A rotating quantum dot: 5 spin-polarized electrons with angular momentum 12 at coupling 4

In the 2D continuum and in oscillator units, 5 spin-polarized electrons have H = Σ (pᵢ² + rᵢ²)/2 + Σ 4/rᵢⱼ, with ten pairs. Bound the lowest energy E with total angular momentum 12.

Final and intermediate bounds are rounded outwards (lower ones down, upper ones up), with their coefficients rounded in the safe direction. Gaps come from the printed bounds.

1. No repulsion. Angular momentum 12 takes at least 12 quanta, so E ≥ 12 + 5 = 17.

2. A tangent. 1/r is convex in r², so 1/r ≥ 3/(2d) − r²/(2d³) for any d > 0, which leaves a solvable oscillator. The sum of rᵢⱼ² is the particle number times the sum of squared distances from the centre of mass, so only the relative modes soften, to a frequency Ω. Here Ω² = 1 − 20/d³ and the constant is 60/d. The 12 quanta cost 1 each in the centre of mass and Ω < 1 otherwise, so with zero-point motion the oscillators give at least 1 + 16Ω. At and near the optimized d:
d = 3: Ω = √(1 − 20/3³) ≥ 0.5091 and E ≥ 1 + 16·0.5091 + 60/3 ≥ 29.145
d = 3.4: Ω = √(1 − 20/3.4³) ≥ 0.7008 and E ≥ 1 + 16·0.7008 + 60/3.4 ≥ 29.859
d = 4.2: Ω = √(1 − 20/4.2³) ≥ 0.8544 and E ≥ 1 + 16·0.8544 + 60/4.2 ≥ 28.956

3. A determinant. Fill the unit oscillator's orbitals, labelled by right and left circular quanta: (0,0) (1,0) (2,0) (4,0) (5,0) for all spins parallel. The pair distribution follows from the form factors ⟨a|e^(ik·r)|b⟩, quoted without e^(−x/2), where x = k²/2. Each mode contributes the Laguerre polynomial Lₙ(y) on the diagonal, and the squared modulus (m!/n!)y^(n−m)[Lₘ^(n−m)(y)]² between m < n quanta, with y = x/2. The squared form factors between different orbitals are x/2 for (0,0)(1,0); x²/8 for (0,0)(2,0); x⁴/384 for (0,0)(4,0); x⁵/3840 for (0,0)(5,0); x − x²/2 + x³/16 for (1,0)(2,0); x³/12 − x⁴/48 + x⁵/768 for (1,0)(4,0); 5x⁴/384 − x⁵/384 + x⁶/7680 for (1,0)(5,0); 3x²/4 − x³/2 + 11x⁴/96 − x⁵/96 + x⁶/3072 for (2,0)(4,0); 5x³/24 − 5x⁴/48 + 7x⁵/384 − x⁶/768 + x⁷/30720 for (2,0)(5,0); 5x/2 − 5x² + 15x³/4 − 65x⁴/48 + 101x⁵/384 − 11x⁶/384 + x⁷/576 − x⁸/18432 + x⁹/1474560 for (4,0)(5,0).
The diagonal form factors sum to 5 − 6x + 17x²/8 − 7x³/24 + x⁴/64 − x⁵/3840, whose square is 25 − 60x + 229x²/4 − 341x³/12 + 523x⁴/64 − 183x⁵/128 + 1781x⁶/11520 − 157x⁷/15360 + 73x⁸/184320 − x⁹/122880 + x¹⁰/14745600.
Exchange removes the sum of all squared moduli, 5 − 4x + 13x²/2 − 23x³/8 + 163x⁴/192 − 35x⁵/192 + 671x⁶/23040 − 137x⁷/46080 + 13x⁸/73728 − x⁹/184320 + x¹⁰/14745600.
Halving the rest, Σ⟨e^(ik·rᵢⱼ)⟩ = (10 − 28x + 203x²/8 − 613x³/48 + 703x⁴/192 − 479x⁵/768 + 2891x⁶/46080 − 167x⁷/46080 + 9x⁸/81920 − x⁹/737280)e^(−x). By Fourier transformation, xʲe^(−x) adds to ⟨rˢ⟩ the Gaussian's value times (−s/2)(1 − s/2)…(j − 1 − s/2).
In Σ⟨1/rᵢⱼ⟩ the powers of x count as 1, 1/2, 3/4, 15/8, … times √(π/2), which gives (10 − 14 + 609/32 − 3065/128 + 24605/1024 − 150885/8192 + 667821/65536 − 501501/131072 + 3648645/4194304 − 765765/8388608)·√(π/2) ≤ 4.8106.
Its centre of mass isn't in the ground state, so the determinant is kept whole, with the oscillator energy 17, half of it kinetic.

4. The upper bound. Stretching that state by t gives ⟨H⟩ ≤ 17/(2t²) + 17t²/2 + 19.243/t. At t = 1.25, E ≤ 34.116.

Result: 29.859 ≤ E ≤ 34.116. The gap is 24.9% of the trial energy's rise above step 1, 17.116.

The single tangent and the same determinant at other couplings, with gaps relative to the upper bound's rise above 17:
Coupling 0.8: 19.7685 ≤ 1 + 16·√(1 − 4/2.95³) + 12/2.95 ≤ E ≤ (17/2)(1.055² + 1/1.055²) + 3.84848/1.055 ≤ 20.7455, a gap of 26.1%
Coupling 2.4: 24.987 ≤ 1 + 16·√(1 − 12/3.2³) + 36/3.2 ≤ E ≤ (17/2)(1.16² + 1/1.16²) + 11.54544/1.16 ≤ 27.708, a gap of 25.4%
Coupling 6: 35.559 ≤ 1 + 16·√(1 − 30/3.6³) + 90/3.6 ≤ E ≤ (17/2)(1.35² + 1/1.35²) + 28.8636/1.35 ≤ 41.536, a gap of 24.4%
Coupling 10: 45.995 ≤ 1 + 16·√(1 − 50/4.04³) + 150/4.04 ≤ E ≤ (17/2)(1.5² + 1/1.5²) + 48.106/1.5 ≤ 54.974, a gap of 23.6%
Coupling 20: 68.47 ≤ 1 + 16·√(1 − 100/4.84³) + 300/4.84 ≤ E ≤ (17/2)(1.84² + 1/1.84²) + 96.212/1.84 ≤ 83.58, a gap of 22.7%